Handy–Bessis bounds for the well x⁸ − 0.5x⁶ + 10x³ + 3x

A particle on the whole line has H = p² + V, with V = x⁸ − 0.5x⁶ + 10x³ + 3x and ħ = 2m = 1. Bound the lowest level, E₀.

Bounds, including derived ones, are rounded outwards (lower ones down, upper ones up). Widths come from the printed numbers.

The lowest state has no node, so μₜ = ∫xᵗψ dx are the moments of a positive measure. For a test function h, (H − E)h = R with
  R = −h″ + (x⁸ − 0.5x⁶ + 10x³ + 3x − E)h.
At E = E₀, ∫Rψ dx = 0. Taking h = xᵗ gives
  μₜ₊₈ − 0.5μₜ₊₆ + 10μₜ₊₃ + 3μₜ₊₁ − Eμₜ − t(t − 1)μₜ₋₂ = 0
With μ₀ = 1, in terms of E, μ₁, μ₂, μ₃, μ₄, μ₅, μ₆ and μ₇,
  μ₈ = E − 3μ₁ − 10μ₃ + 0.5μ₆
  μ₉ = Eμ₁ − 3μ₂ − 10μ₄ + 0.5μ₇
  μ₁₀ = 2 + 0.5E − 1.5μ₁ + Eμ₂ − 8μ₃ − 10μ₅ + 0.25μ₆
  μ₁₁ = 6μ₁ + 0.5Eμ₁ − 1.5μ₂ + Eμ₃ − 8μ₄ − 10μ₆ + 0.25μ₇

Their Hankel matrix must be positive. For instance,
  μ₆μ₈ − μ₇² = Eμ₆ − 3μ₁μ₆ − 10μ₃μ₆ + 0.5μ₆² − μ₇² ≥ 0
Where that fails, some h has R > 0, which the integral above forbids at E₀. At E = −15,
  h = x⁶ − 10x⁴ − 4x³ + 30x² + 34.3x + 13.6
  h″ = 30x⁴ − 120x² − 24x + 60
  R = x¹⁴ − 10.5x¹² − 4x¹¹ + 35x¹⁰ + 46.3x⁹ − 1.4x⁸ − 114.15x⁷ − 31.8x⁶ + 270x⁵ + 151x⁴ + 166x³ + 672.9x² + 579.3x + 144
R is positive, with minimum 0.37 at x ≈ −1.36. As h > 0 too, the local energy E + R/h exceeds E, and E₀ > −15 (Barta).
At E = −6,
  h = x⁸ + 5x⁷ + 6x⁶ − 3x⁵ − 3.5x⁴ + 6.5x³ + 5x² + 4.7x + 1.8
  h″ = 56x⁶ + 210x⁵ + 180x⁴ − 60x³ − 42x² + 39x + 10
  R = x¹⁶ + 5x¹⁵ + 5.5x¹⁴ − 5.5x¹³ − 6.5x¹² + 18x¹¹ + 56.75x¹⁰ + 64.45x⁹ − 9.7x⁸ + 10.65x⁷ + 35.1x⁶ − 188.5x⁵ − 134.5x⁴ + 132x³ + 86.1x² − 5.4x + 0.8
R is positive, with minimum 0.31 at x ≈ −0.841. Here h changes sign at x ≈ −1.85 and −0.461. Kept only where h < 0, so that hR < 0, the test function is a trial state of energy below E, so E₀ < −6.
The table has the best bounds found as more moments are used, each with an exactly checked h. Diagonalization guides the search for E. The interval's width is relative to the first excitation energy, E₁ − E₀ ≈ 11.7.

moments up to | matrix size | E₀ | width | seconds
x⁸ | 5 | ≥ −20.8 | — | 0.03
x¹⁰ | 6 | ≥ −20.8 | — | 0.03
x¹² | 7 | ≥ −16.2 | — | 0.04
x¹⁴ | 8 | [−13.7, 0.4] | 1.2 | 0.06
x¹⁶ | 9 | [−13.6, −7.1] | 0.56 | 0.06
x²⁰ | 11 | [−11.47, −9.7] | 0.15 | 0.08
x²⁴ | 13 | [−11.23, −10.86] | 0.032 | 0.1
x²⁸ | 15 | [−10.994, −10.91] | 0.0072 | 0.2
x³² | 17 | [−10.982, −10.964] | 0.0015 | 0.2
x⁴⁰ | 21 | [−10.97040, −10.96975] | 5.6×10⁻⁵ | 0.5

Any positive factor may multiply both the measure and the test function, which changes the recursion. With moments up to x²⁴, and factors scaled to the diagonalized state's size:

factor | E₀ | width
exp(−0.07x²) | [−11.22, −10.85] | 0.032
exp(−0.2x²) | [−11.19, −10.83] | 0.031
exp(−0.4x²) | [−11.12, −10.78] | 0.029
exp(−0.02x⁴) | [−11.18, −10.87] | 0.026
exp(−0.05x⁴) | [−11.11, −10.88] | 0.020
exp(−0.1x⁴) | [−11.03, −10.88] | 0.013

With the factor exp(−0.1x⁴),
  R = −h″ + 0.8x³h′ + (x⁸ − 0.66x⁶ + 10x³ + 1.2x² + 3x − E)h
  μₜ₊₈ − 0.66μₜ₊₆ + 10μₜ₊₃ + 0.4(2t + 3)μₜ₊₂ + 3μₜ₊₁ − Eμₜ − t(t − 1)μₜ₋₂ = 0
At E = −12,
  h = x⁸ + 3x⁷ + x⁶ − x⁵ + 4x⁴ + 5.6x³ + 4.8x² + 1.85x + 1.03
  h′ = 8x⁷ + 21x⁶ + 6x⁵ − 5x⁴ + 16x³ + 16.8x² + 9.6x + 1.85
  h″ = 56x⁶ + 126x⁵ + 30x⁴ − 20x³ + 48x² + 33.6x + 9.6
  R = x¹⁶ + 3x¹⁵ + 0.34x¹⁴ − 2.98x¹³ + 3.34x¹² + 16.26x¹¹ + 39.76x¹⁰ + 31.554x⁹ + 14.862x⁸ + 72.579x⁷ + 25.9202x⁶ − 57.84x⁵ + 66.74x⁴ + 115.6x³ + 16.386x² − 8.31x + 2.76
R is positive, with minimum 0.0088 at x ≈ −0.775. Also h > 0, so E₀ > −12.

moments up to | E₀ with this factor | width | seconds
x⁸ | ≥ −19.6 | — | 0.02
x¹⁰ | [−17.7, 13.0] | 2.6 | 0.05
x¹² | [−16.2, −4.7] | 0.98 | 0.05
x¹⁴ | [−13.1, −4.8] | 0.71 | 0.05
x¹⁶ | [−11.9, −8.0] | 0.33 | 0.07
x²⁰ | [−11.40, −10.73] | 0.057 | 0.1
x²⁴ | [−11.03, −10.88] | 0.013 | 0.2
x²⁸ | [−10.983, −10.959] | 0.0021 | 0.2
x³² | [−10.9722, −10.9683] | 3.3×10⁻⁴ | 0.3
x⁴⁰ | [−10.97019, −10.970091] | 8.5×10⁻⁶ | 0.6

E₀ is concave in the coefficient of x⁸ in V, with slope ⟨x⁸⟩. The same method gives E₀ ≥ −11.080281 at 0.99 and E₀ ≥ −10.862148 at 1.01. The chords to E₀ ≤ −10.970091 at 1 put ⟨x⁸⟩ in [10.79, 11.02], and diagonalization gives 10.91.

Let E* be the lowest level for V = x⁸ − 0.5x⁶ + 10x³ + 1.5x. With test functions exp(−0.1x⁴) h,
  R = −h″ + 0.8x³h′ + (x⁸ − 0.66x⁶ + 10x³ + 1.2x² + 1.5x − E)h
  μₜ₊₈ − 0.66μₜ₊₆ + 10μₜ₊₃ + 0.4(2t + 3)μₜ₊₂ + 1.5μₜ₊₁ − Eμₜ − t(t − 1)μₜ₋₂ = 0
  μ₈ = E − 1.5μ₁ − 1.2μ₂ − 10μ₃ + 0.66μ₆
  μ₉ = Eμ₁ − 1.5μ₂ − 2μ₃ − 10μ₄ + 0.66μ₇
  μ₁₀ = (5000 + 1650E − 2475μ₁ − 1980μ₂ + 2500Eμ₂ − 20250μ₃ − 7000μ₄ − 25000μ₅ + 1089μ₆)/2500
At E = −12,
  h = x⁶ + 4x⁵ + 3x⁴ − 3x³ − 1.3x² + 2.1x + 1.83
  h′ = 6x⁵ + 20x⁴ + 12x³ − 9x² − 2.6x + 2.1
  h″ = 30x⁴ + 80x³ + 36x² − 18x − 2.6
  R = x¹⁴ + 4x¹³ + 2.34x¹² − 5.64x¹¹ − 3.28x¹⁰ + 14.08x⁹ + 48.688x⁸ + 50.914x⁷ − 0.0078x⁶ + 28.7x⁵ + 18.86x⁴ − 95.45x³ − 46.254x² + 45.945x + 24.56
R is positive, with minimum 0.10 at x ≈ −1.37. Also h > 0, so E* > −12.
At E = 0,
  h = x⁴ − 2x² + 2x + 1
  h′ = 4x³ − 4x + 2
  h″ = 12x² − 4
  R = x¹² − 2.66x¹⁰ + 2x⁹ + 2.32x⁸ + 8.68x⁷ + 3.74x⁶ − 18.5x⁵ + 14.4x⁴ + 11x³ − 7.8x² + 1.5x + 4
R is positive, with minimum 1.2 at x ≈ −0.592. Here h changes sign at x ≈ −1.68 and −0.372, so E* < 0.
Moments up to x⁴⁰ put E* in [−9.17460, −9.174496], and E* − E₀ in [1.795491, 1.795694].